Weighted cluster bounds for the ionic Hubbard model on the chain of edge-sharing hexagons at n = 1

Spin-½ electrons move on an infinite one-dimensional lattice with sites A, B, C and D in each cell. Each cell's bonds, with the far end's cell offset in brackets, are of three types:
  α (legs): A–B, B–A(1), with t = 1
  β (legs): C–D, D–C(1), with t = 1
  γ (rungs): A–C, with t = 0.5
Coordination numbers are 3 for A and C, and 2 for B and D.

  H = −Σ_bonds t T_ij + Σ_sites [(U/2) q_i² + ε q_i],

with T_ij = Σ_σ (c†_iσ c_jσ + h.c.) and q_i = n_i − 1. Here U = 16; ε = 0.5 on A and D; ε = −0.5 on B and C. There is n = 1 electron per site, and e is the ground-state energy per site. How well do clusters of 2 to 7 sites, and stars, bound e from below?

Bounds are rounded outwards (lower ones down, upper ones up), and levels are rounded down unless marked “about”. Unless stated otherwise, gaps and percentages come from the printed numbers.

Single bonds. Sharing each site's terms equally among its bonds writes H as a sum of two-site operators h.
  α, 2 per cell (1 = A, 2 = B): h = −T_12 + (8/3) q_1² + 4 q_2² + (1/6) q_1 − 0.25 q_2. With N = 0 to 4 electrons the lowest levels are 6.75, 3.375 − 0.125√113 ≥ 2.0462, −0.5557, 79/24 − (1/24)√697 ≥ 2.1916 and 79/12.
  β, 2 per cell (1 = C, 2 = D): h = −T_12 + (8/3) q_1² + 4 q_2² − (1/6) q_1 + 0.25 q_2. The levels are 79/12, 79/24 − (1/24)√697 ≥ 2.1916, −0.5557, 3.375 − 0.125√113 ≥ 2.0462 and 6.75.
  γ, 1 per cell (1 = A, 2 = C): h = −0.5 T_12 + (8/3)(q_1² + q_2²) + (1/6) q_1 − (1/6) q_2. The levels are 16/3, 8/3 − (1/6)√10 ≥ 2.1396, −0.1820, 8/3 − (1/6)√10 ≥ 2.1396 and 16/3.
The minima add, so e ≥ [2 × (−0.5557) + 2 × (−0.5557) − 0.182]/4 = −0.6012.

Stars. Give each site its own terms and half of each of its bonds. Its neighbours then enter through a single orbital 2, with hopping ½√(Σt²).
  A: Σt² = 2 × 1² + 0.5², so h = −0.75 T_12 + 8 q_1² + 0.5 q_1, with lowest level −0.2730 at N = 2.
  B: Σt² = 2 × 1², so h = −√0.5 T_12 + 8 q_1² − 0.5 q_1, with lowest level −0.2436 at N = 2.
  C: Σt² = 2 × 1² + 0.5², so h = −0.75 T_12 + 8 q_1² − 0.5 q_1, with lowest level −0.2730 at N = 2.
  D: Σt² = 2 × 1², so h = −√0.5 T_12 + 8 q_1² + 0.5 q_1, with lowest level −0.2436 at N = 2.
So e ≥ [−0.2730 − 0.2436 − 0.2730 − 0.2436]/4 = −0.2583.

Upper bounds come from trial states. Uncorrelated sites, filled at random so as to minimize just the on-site terms, have energy 0. A Hartree–Fock state (local spins up to 0.49, hardly any net spin) gives e ≤ −0.1326. Matrix-product states of bond dimension 16, 40 and 100 give e ≤ −0.1697, −0.1752 and −0.1761. A gap is the distance from a lower bound to −0.1761, relative to the energy 0.1761 gained over the uncorrelated sites.

Anderson's clusters. Averaging a ground state over the lattice's symmetries keeps its energy and gives equivalent terms equal means. So if a cluster operator h has the same total coefficient, for each type of term, as one cell of H − μ Σ q_i, then 4e = ⟨h⟩, which is at least the lowest level λ of h over all sectors of particle number and Sᶻ. Each bound has its own best μ, and a cluster's means refer to a mixture of the lowest states of h with the right density. Several clusters (I, II, …) may share h, and then their λ add. In equal sharing, each of them counts once for every symmetric copy that it has per cell. The table gives the lower bound on e when each total is shared equally, and when the shares are optimized. Sites are named by position, so B1 is site B of cell 1.
row | sites | shape | bonds | largest sector | equal weights | optimized | gap | seconds
(a) | A0 B0 C0; C0 D0 C1 | path; path | 1α 1γ; 2β | 9 | −0.3902 | −0.3683 | 109% | 0.1
(b) | A0 B0 C0 D0 | path | 1α 1β 1γ | 36 | −0.4778 | −0.4778 | 171% | <0.1
(c) | A0 B0 C0 D0 A1 | path | 2α 1β 1γ | 100 | −0.3648 | −0.3645 | 107% | 0.1
(d) | B0 D0 A1 B1 C1 | tree | 2α 1β 1γ | 100 | −0.3635 | −0.3635 | 106% | <0.1
(e) | A0 B0 C0 D0 A1 C1 | 6-ring | 2α 2β 2γ | 400 | −0.2550 | −0.2550 | 45% | 0.1
(f) | B0 D0 A1 B1 C1 D1 | tree | 2α 2β 1γ | 400 | −0.2513 | −0.2513 | 43% | 0.1
(g) | A0 B0 C0 D0 A1 B1 C1 | 6-ring, one dangling site | 3α 2β 2γ | 1225 | −0.2553 | −0.2222 | 26% | 2
(h) | A0 B0 D0 A1 B1 C1 D1 | tree | 3α 2β 1γ | 1225 | −0.2570 | −0.2219 | 26% | 1
With equal weights (b), (g) and (h) each lose to some smaller cluster. At equal size, optimized (f) beats (e) and (h) beats (g) despite having fewer bonds.

Number the sites as listed, from 1. Row (a) has bonds α 12, γ 13 in I and β 12 23 in II. Its optimized weights, at μ = 0.9, round to
  h on I = −2 T_12 − 0.5 T_13 + 8 q_1² + 8 q_2² − 0.4 q_1 − 1.4 q_2.
  h on II = −2(T_12 + T_23)/2 + 8(q_1² + q_3²)/2 + 8 q_2² − 1.4(q_1 + q_3)/2 − 0.4 q_2.
With 0, 1, 2, … electrons the lowest levels are about 17.80, 6.83, −0.977, −0.983, −0.983, 5.02, 14.20 on I; 17.80, 8.92, 3.80, −0.490, 2.44, 6.18, 14.20 on II. The proved minima give e ≥ [−0.9831 − 0.4900]/4 ≥ −0.3683.

Row (c) has bonds α 12 25, β 34, γ 13. Its optimized weights, at μ = −1.48, round to
  h = −1.08 T_12 − 0.92 T_25 − 2 T_34 − 0.5 T_13 + 5.41 q_1² + 2.59 q_5² + 8 q_2² + 8 q_3² + 8 q_4² + q_1 + 0.98 q_5 + 0.98 q_2 + 0.98 q_3 + 1.98 q_4.
The levels are about 26.08, 17.45, 9.92, 4.43, 0.13, −1.458, 2.09, 8.42, 16.84, 26.36, 37.92. The proved minimum gives e ≥ −1.4578/4 ≥ −0.3645.

Row (h) has bonds α 12 24 45, β 36 67, γ 46. In its certificate, at μ = −0.53, h is the sum over rows of the coefficient times the average of the operators.
operators | equal share | mean at equal shares (uncertified) | optimized coefficient, rounded
T_ij on α bonds, total −2:
  T_12 | 1/3 | 0.59 | −0.5
  T_24 | 1/3 | 0.32 | −1
  T_45 | 1/3 | 0.59 | −0.5
q_i² on A, total 8:
  q_1² | 1/2 | 0.02 | 0.12
  q_4² | 1/2 | 0.04 | 7.88
q_i² on B, total 8:
  q_2² | 1/2 | 0.04 | 7.88
  q_5² | 1/2 | 0.02 | 0.12
q_i on A, total 1.03:
  q_1 | 1/2 | −0.003 | 0.15
  q_4 | 1/2 | −0.004 | 0.88
q_i on B, total 0.03:
  q_2 | 1/2 | 0.004 | −0.12
  q_5 | 1/2 | 0.003 | 0.15
The terms that leave no choice add −2(T_36 + T_67)/2 − 0.5 T_46 + 8 q_6² + 8(q_3² + q_7²)/2 + 0.03 q_6 + 1.03(q_3 + q_7)/2.
The levels are about 29.88, 21.06, 12.74, 6.16, 2.24, −0.886, −0.887, −0.887, −0.58, −0.28, 3.81, 8.73, 16.07, 24.55, 34.12. The proved minimum gives e ≥ −0.8873/4 ≥ −0.2219. Equal weights let ⟨T_45⟩ exceed ⟨T_24⟩ by 0.27, and the optimum brings both to about 0.38.

Reweighting (h) gains 0.0351, or 43% of its gap at equal weights. By the unrounded bounds of separate runs, reweighting only q_i² gives 32% of that gain, only T_ij gives 12% and only q_i gives under 1%. Reweighting all but q_i² gives 12%, all but T_ij gives 33% and all but q_i gives 97%.

The gap 0.0458 of (h) splits among the terms of H by the difference of their uncertified means:
term | coefficient per site | mean in the bound | in the best trial state | part of the gap
T_ij on α bonds | −0.5 | 0.3793 | 0.3357 | 0.022
T_ij on β bonds | −0.5 | 0.4797 | 0.3357 | 0.072
T_ij on γ bonds | −0.125 | 0.0783 | 0.0923 | −0.002
q_i² on A | 2 | 0.0253 | 0.0222 | −0.006
q_i² on B | 2 | 0.0240 | 0.0209 | −0.006
q_i² on C | 2 | 0.0397 | 0.0222 | −0.035
q_i² on D | 2 | 0.0204 | 0.0209 | 0.001
Four smaller terms, not listed, make up 0.00003.

Result: −0.2219 ≤ e ≤ −0.1761, a gap of 26%. The lower bound comes from row (h), as worked above. The best mean-field energy found, −0.1326, is too high by 0.0435 to 0.0893.